A lower bound from overlapping impurity models for a C₁₄H₁₂ dianion with two hexagons in the Hubbard model

The neutral parent is C₁₄H₁₂, with the SMILES [CH2]C1=CC(=C)C([CH2])=C2C=CC(=C)C=C12. Its 14 carbons, numbered in that order, have one π orbital each, and the 15 bonds are 1–2–3–4–5, 6–7, 8–9–10–11–12, 13–14, 2–14, 4–6, 6–8, 8–14 and 11–13. The Hamiltonian is H = −t Σ hᵢⱼ + U Σ nᵢ↑nᵢ↓, where hᵢⱼ = Σσ (c†ᵢσ cⱼσ + h.c.) hops along a bond. Here t = 1 and U = 4, so energies are in units of t.

We bound E₀, the lowest energy of this finite lattice model with 16 π electrons, by writing H as small impurity models plus free electrons.

Bounds are rounded outwards (lower ones down, upper ones up). Gaps and their percentages come from the printed numbers.

The Hückel levels are ±2.441, ±1.904, ±1.603, ±1.315, ±0.897, ±0.557 and 0 (twice), so 16 free electrons close a shell below a gap of 0.557. The best determinant found, which breaks spin symmetry with |n↑ − n↓| up to 0.86, gives −0.483 and a matrix-product state of bond dimension 320 gives E₀ ≤ −2.471. The difference, 1.988, serves as the correlation energy.

Let P be the spin-summed density matrix of free electrons at a temperature τ. For τ = 1, the best of seven tried for single atoms, the chemical potential is 0.43 and the occupations, each rounded from its full value, are 1.89, 1.82, 1.77, 1.70, 1.58, 1.46, 1.21 (×2), 0.93, 0.77, 0.58, 0.47, 0.37 and 0.24. In P, atom i is tied to just one other orbital, its bath fᵢ ∝ Σ Pᵢⱼcⱼ over j ≠ i. Since 4n↑n↓ = 2(n − 1)² + 2(n − 1), we take from H, for each atom, the two-orbital piece 2(nᵢ − 1)² − vΣσ(c†ᵢσfᵢσ + h.c.) + a(nᵢ − 1) + b(Σσ f†ᵢσfᵢσ − 1), with fᵢ normalized. What remains has no interaction, and the lowest energies of all the parts add up to a lower bound, although the fᵢ overlap. A piece's lowest energy is taken over all electron numbers. Below, fᵢ is row i of 100P, rounded and without its smallest entries; v, a and b are tuned; and the slack is the piece's mean in the trial state less its bound.

atom | fᵢ ∝ | v | a | b | energy ≥ | slack
1 | 40c₂ − 3c₃ − 3c₁₄ − 2c₄ − 2c₈ − 2c₁₃ | 0.39 | −1.39 | −0.19 | −0.3502 | 0.115
2 | 40c₁ + 38c₃ + 36c₁₄ − 4c₆ − 2c₄ − 2c₅ − 2c₈ − 2c₉ − 2c₁₁ − 2c₁₃ | 0.79 | −1.17 | −0.41 | −0.9179 | 0.139
3 | 38c₂ + 38c₄ − 4c₈ − 3c₁ − 3c₅ − 2c₆ − 2c₇ − 2c₁₃ − 2c₁₄ | 0.52 | −1.36 | −0.29 | −0.5228 | 0.128
4 | 40c₅ + 38c₃ + 35c₆ − 4c₁₄ − 3c₇ − 2c₁ − 2c₂ − 2c₈ − 2c₉ | 0.8 | −1.16 | −0.37 | −0.9390 | 0.147
5 | 40c₄ − 3c₃ − 3c₆ − 2c₂ − 2c₇ − 2c₈ | 0.37 | −1.39 | −0.18 | −0.3263 | 0.117
6 | 40c₇ + 36c₈ + 35c₄ − 4c₂ − 3c₅ − 2c₃ − 2c₉ − 2c₁₀ − 2c₁₃ − 2c₁₄ | 0.74 | −1.18 | −0.44 | −0.8306 | 0.161
7 | 40c₆ − 3c₄ − 3c₈ − 2c₃ − 2c₅ − 2c₉ − 2c₁₄ | 0.4 | −1.35 | −0.2 | −0.3587 | 0.105
8 | 38c₉ + 36c₆ + 36c₁₄ − 4c₃ − 4c₁₁ − 3c₇ − 2c₁ − 2c₂ − 2c₄ − 2c₅ − 2c₁₀ − 2c₁₃ | 0.65 | −1.2 | −0.41 | −0.6930 | 0.143
9 | 40c₁₀ + 38c₈ − 4c₁₃ − 2c₂ − 2c₄ − 2c₆ − 2c₇ − 2c₁₁ − 2c₁₂ − 2c₁₄ | 0.62 | −1.22 | −0.25 | −0.6651 | 0.136
10 | 40c₉ + 37c₁₁ − 4c₁₄ − 3c₁₂ − 2c₆ − 2c₈ − 2c₁₃ | 0.59 | −1.29 | −0.35 | −0.6131 | 0.139
11 | 40c₁₂ + 38c₁₃ + 37c₁₀ − 4c₈ − 2c₂ − 2c₉ − 2c₁₄ | 0.82 | −1.12 | −0.4 | −0.9643 | 0.142
12 | 40c₁₁ − 3c₁₀ − 3c₁₃ − 2c₉ − 2c₁₄ | 0.37 | −1.35 | −0.18 | −0.3210 | 0.106
13 | 38c₁₁ + 38c₁₄ − 4c₉ − 3c₁₂ − 2c₁ − 2c₂ − 2c₃ − 2c₆ − 2c₈ − 2c₁₀ | 0.58 | −1.3 | −0.34 | −0.5995 | 0.147
14 | 38c₁₃ + 36c₂ + 36c₈ − 4c₄ − 4c₁₀ − 3c₁ − 2c₃ − 2c₆ − 2c₇ − 2c₉ − 2c₁₁ − 2c₁₂ | 0.71 | −1.14 | −0.37 | −0.7843 | 0.165

The 14 pieces add up to at least −8.8858. H's one-body matrix less theirs has eigenvalues e = 0.990, 1.353, 1.409, 1.417, 1.455, 1.464, 1.468, 1.471, 1.473, 1.500, 1.663, 1.839, 2.025 and 2.471, and the remainder is Σ e(n − 1) over those orbitals, plus (U/2)(16 − 14) = 4. With 16 electrons Σ e(n − 1) is at least 0.056, so E₀ ≥ 4 + 0.056 − 8.8858 = −4.8298. The 14 pieces' slacks add up to 1.890, which is 80% of the 2.3588 between this and the upper bound. The pieces take so much hopping that the gap at the Fermi level shrinks from 0.557 to almost nothing in the remainder.

With P unrounded, τ sets how far the baths reach. A piece can also be a bond with its baths (orthogonalized to it and each other), any one-body terms and tuned shares of U. Each bound is found and verified in about 0.8 s for atoms and 3.5 s for bonds, and gaps are shares of the correlation energy.

τ | neighbours' share of Σ Pᵢⱼ², i ≠ j | E₀ ≥ from 14 atoms | gap | E₀ ≥ from 15 bonds | gap
0.1 | 82% | −5.391 | 147% | −3.787 | 66%
0.2 | 87% | −5.197 | 137% | −3.761 | 65%
0.3 | 91% | −5.054 | 130% | −3.704 | 62%
0.5 | 95% | −4.859 | 120% | −3.574 | 55%
0.7 | 97% | −4.772 | 116% | −3.490 | 51%
1 | 99% | −4.768 | 116% | −3.441 | 49%
2 | 99.7% | −4.922 | 123% | −3.560 | 55%

Without baths, the bounds and gaps are −9.437 (350%) for atoms, −6.859 (221%) for bonds, −5.075 (131%) for triples and −3.660 (60%) for connected sets of four. At best, −3.441 ≤ E₀ ≤ −2.471. At other U, the best of those temperatures give:

U | best determinant | E₀ ≤ | τ | E₀ ≥ from atoms | gap | τ | E₀ ≥ from bonds | gap
0.5 | −15.110 | −15.170 | 0.1 | −15.288 | 197% | 0.1 | −15.208 | 63%
1 | −12.794 | −13.032 | 0.1 | −13.424 | 165% | 0.1 | −13.163 | 55%
2 | −8.224 | −9.116 | 0.3 | −10.312 | 134% | 0.1 | −9.583 | 52%
8 | 10.247 | 8.078 | 2 | 4.583 | 161% | 1 | 6.494 | 73%